Shooting with a truncated series for a Coulomb-plus-linear potential on the half-line

(a) A particle on the half-line x > 0, with ψ(0) = 0, has H = −d²/dx² + V with V = x − 10/x (ħ²/2m = 1). E₀ is its lowest energy. Enclose E₀ with a few terms of a Taylor series.
(b) As in (a), with V = 2x − 10/x.

Bounds are rounded outwards (lower ones down, upper ones up). Gaps and percentages come from the rounded numbers as printed.

(a) Writing ψ = xf(x) makes f a radial function in 3 dimensions, with ∇²f = f″ + 2f′/x and weight x².

Solve (H − E)Pφ = 0 by a series P = Σcₙxⁿ with c₀ = 1, and cut it off, leaving (H − E)Pφ = Rφ. If P > 0 and R ≥ 0, Barta's inequality gives E₀ ≥ E. If R ≤ 0 up to a first zero of P, then Pφ cut off there is a trial state, and E₀ ≤ E.

With E = −99/4 and φ = e^(−9x/2), n(n + 1)cₙ = (9n − 10)cₙ₋₁ + (9/2)cₙ₋₂ + cₙ₋₃. So c₁ = (−1)/2 = −1/2 and c₂ = (−4 + 9/2)/6 = 1/12. Stopping there,
  P = x²/12 − x/2 + 1 = (1/12)(x − 3)² + 1/4 > 0
  R = x³/12 − x²/8 + x/6 = (1/12)x(x − 3/4)² + 23x/192 ≥ 0
so E₀ ≥ −99/4 = −24.75.

With E = −74/3 and φ = e^(−5x), n(n + 1)cₙ = (10n − 10)cₙ₋₁ − (1/3)cₙ₋₂ + cₙ₋₃. So c₁ = 0/2 = 0 and c₂ = (−1/3)/6 = −1/18. Stopping there,
  P(6) = 1 − 2 < 0
  −R = x³/18 − x²/54 + x/9 = (1/18)x(x − 1/6)² + 71x/648 ≥ 0 up to x = 6
so E₀ ≤ −74/3 < −24.666.

With E = −247/10 and φ = e^(−9x/2), n(n + 1)cₙ = (9n − 10)cₙ₋₁ + (89/20)cₙ₋₂ + cₙ₋₃. So c₁ = (−1)/2 = −1/2, c₂ = (−4 + 89/20)/6 = 3/40, c₃ = (51/40 − 89/40 + 1)/12 = 1/240 and c₄ = (13/120 + 267/800 − 1/2)/20 = −139/48000. Stopping there,
  P(4) = 1 − 2 + 6/5 + 4/15 − 278/375 < 0
  −R = 139x⁵/48000 + 8371x⁴/960000 + x³/128 ≥ 0 up to x = 4
so E₀ ≤ −247/10 = −24.7.

So −24.750 ≤ E₀ ≤ −24.700, a gap of 0.20% of the kinetic energy (25.3). Numerically (uncertified) E₀ ≈ −24.7012. On the same scale the lower bound misses it by 0.19%, and the upper bounds −24.666 and −24.700 by 0.14% and 0.0047%.

(b) With E = −49/2 and φ = e^(−9x/2), n(n + 1)cₙ = (9n − 10)cₙ₋₁ + (17/4)cₙ₋₂ + 2cₙ₋₃. So c₁ = (−1)/2 = −1/2, c₂ = (−4 + 17/4)/6 = 1/24 and c₃ = (17/24 − 17/8 + 2)/12 = 7/144. Stopping there,
  P = 7x³/144 + x²/24 − x/2 + 1 = (x − 2)²(7x/144 + 17/72) + x/4 + 1/18 > 0
  R = 7x⁴/72 + 167x³/576 + 127x²/288 ≥ 0
so E₀ ≥ −49/2 = −24.5.

With E = −73/3 and φ = e^(−5x), n(n + 1)cₙ = (10n − 10)cₙ₋₁ − (2/3)cₙ₋₂ + 2cₙ₋₃. So c₁ = 0/2 = 0 and c₂ = (−2/3)/6 = −1/9. Stopping there,
  P(4) = 1 − 16/9 < 0
  −R = 2x³/9 − 2x²/27 + 2x/9 = (2/9)x(x − 1/6)² + 35x/162 ≥ 0 up to x = 4
so E₀ ≤ −73/3 < −24.333.

With E = −122/5 and φ = e^(−9x/2), n(n + 1)cₙ = (9n − 10)cₙ₋₁ + (83/20)cₙ₋₂ + 2cₙ₋₃. So c₁ = (−1)/2 = −1/2, c₂ = (−4 + 83/20)/6 = 1/40, c₃ = (17/40 − 83/40 + 2)/12 = 7/240 and c₄ = (91/120 + 83/800 − 1)/20 = −331/48000. Stopping there,
  P(4) = 1 − 2 + 2/5 + 28/15 − 662/375 < 0
  −R = 331x⁵/24000 − 9509x⁴/320000 + 9x³/128 = (331/24000)x³(x − 1)² + x³(2713/48000 − 2047x/960000) ≥ 0 up to x = 4
so E₀ ≤ −122/5 = −24.4.

So −24.500 ≤ E₀ ≤ −24.400, a gap of 0.39% of the kinetic energy (25.6). Numerically (uncertified) E₀ ≈ −24.4046. On the same scale the lower bound misses it by 0.37%, and the upper bounds −24.333 and −24.400 by 0.28% and 0.018%.